Can H₇⁶⁺ as a heptagon hold together at any size?

Nuclei 1–7, each of charge 1, are fixed in order around a regular heptagon of side a about the origin of the xy plane, with 1 on the x axis. An electron in ℝ³, at distances r₁, …, r₇ from them, has H = −½Δ − 1/r₁ − … − 1/r₇ in atomic units. Does its ground energy E(a), plus the nuclear repulsion, ever fall below hydrogen's −0.5? If the charges are multiplied by t, below which t* does some size fall under the scaled atom's −0.5t²?

Bounds are rounded outwards (lower ones down, upper ones up), with coefficients of −1/a² rounded up and sizes after "up to" rounded down. The gap comes from the printed bounds.

The point group D₇h makes all 7 sites equivalent. The repulsion is u/a with u = 7/1 + 7/1.80 + 7/2.25 = 14. So H₇⁶⁺ can be bound only where B = a(−0.5 − E) exceeds u.

Large a. For any vector field F, ‖∇ψ + Fψ‖² ≥ 0 shows that E is above the least value of W = potential + ½div F − ½F². Take F radial, of size Z(1 − r²/(0.5a)²), within 0.5a of each nucleus Z, and zero elsewhere. There the other charges Z′, at distances xa, attract by at most Φ/a + Gr/a², with Φ = Σ Z′/x and G = Σ Z′/(x(x − 0.5)). So W ≥ −Z²/2 − Φ/a − Gr/a² + (Z²r²/2 − 2Zr)/(0.5a)². Minimizing over r leaves −Z²/2 − Φ/a − (2 + 0.25G/Z)²/(0.5a²). Outside, W is harmonic, and it jumps up on leaving a sphere, so it is no lower. With exact distances and Φ and G rounded up, E is above this:
site 1: Φ = 2/1 + 2/1.80 + 2/2.25 ≈ 4 and G = 2/(1×0.5) + 2/(1.80×1.30) + 2/(2.25×1.75) ≈ 5.37, giving −0.5 − 4/a − 22.4/a².

Small a. E rises with a (Lieb–Simon) from the united atom's −24.5, so B ≤ u up to a = 14/24 ≥ 0.58. Birman–Schwinger floors carry that on. They keep 2 shells of Sturmians a site, and overstate the attraction by giving all later shells the next one's strength, 1/3:
E(0.58) ≥ −7.71 covers a ≤ 14/7.21, so up to 1.9.
E(1.9) ≥ −4.61 covers a ≤ 14/4.11, so up to 3.4.
From 3.4 on, the large-a formula gives B ≤ 10.6 ≤ 14. So no size of this H₇⁶⁺ is bound. With 1 shell the steps only get to 1.8. It takes 2 steps with 2 shells (20 ms) and 2 steps with 3 shells (20 ms).

Charges times t, at size a/t, have t² times the energy and t³ times the repulsion, so t* = sup B/u. (Below it the cluster beats one atom and bare nuclei, though it may still break up in other ways.) The floors below use 20 shells, or where starred Neumann bracketing with a sphere around each nucleus. Between rows E rises, and a²E lies above its chord, being a minimum of functions linear in a. That gives a ceiling on B throughout the stretch from the row before. The last column, from Gaussians, is uncertified.
a | E ≥ | B ≤ | B ≤, throughout | B ≈
0.5 | −8.228 | 3.87 | 4.12 | 3.86
1 | −4.941 | 4.45 | 4.45 | 4.44
1.5 | −3.571 | 4.61 | 4.61 | 4.61
2 | −2.817 | 4.64 | 4.65 | 4.63
2.5 | −2.341 | 4.61 | 4.64 | 4.60
3 | −2.014 | 4.55 | 4.61 | 4.54
4 | −1.600 | 4.40 | 4.55 | 4.39
5 | −1.357 | 4.29 | 4.40 | 4.25
6 | −1.203 | 4.22 | 4.29 | 4.15
8 | −1.032 | 4.26 | 4.32 | 4.04
10 | −0.9460 | 4.46 | 4.47 | 4.01
12 | −0.8986 | 4.79 | 4.79 | 4.01
15 | −0.8626 | 5.44 | 5.44 | 4.00
20 | −0.7549* | 5.10 | 5.48 | 4.00
Beyond 20, the large-a formula gives B ≤ 5.12. At a = 2 a Sturmian trial function has E ≤ −2.814, so B reaches 4.62. The ceiling 5.48 comes from 15 ≤ a ≤ 20, where B is really about 4.00, so most of the slack there is in the floors. So 4.62/14 ≤ t* ≤ 5.48/14, or t* is in [0.330, 0.392], a gap of 19% of the lower end.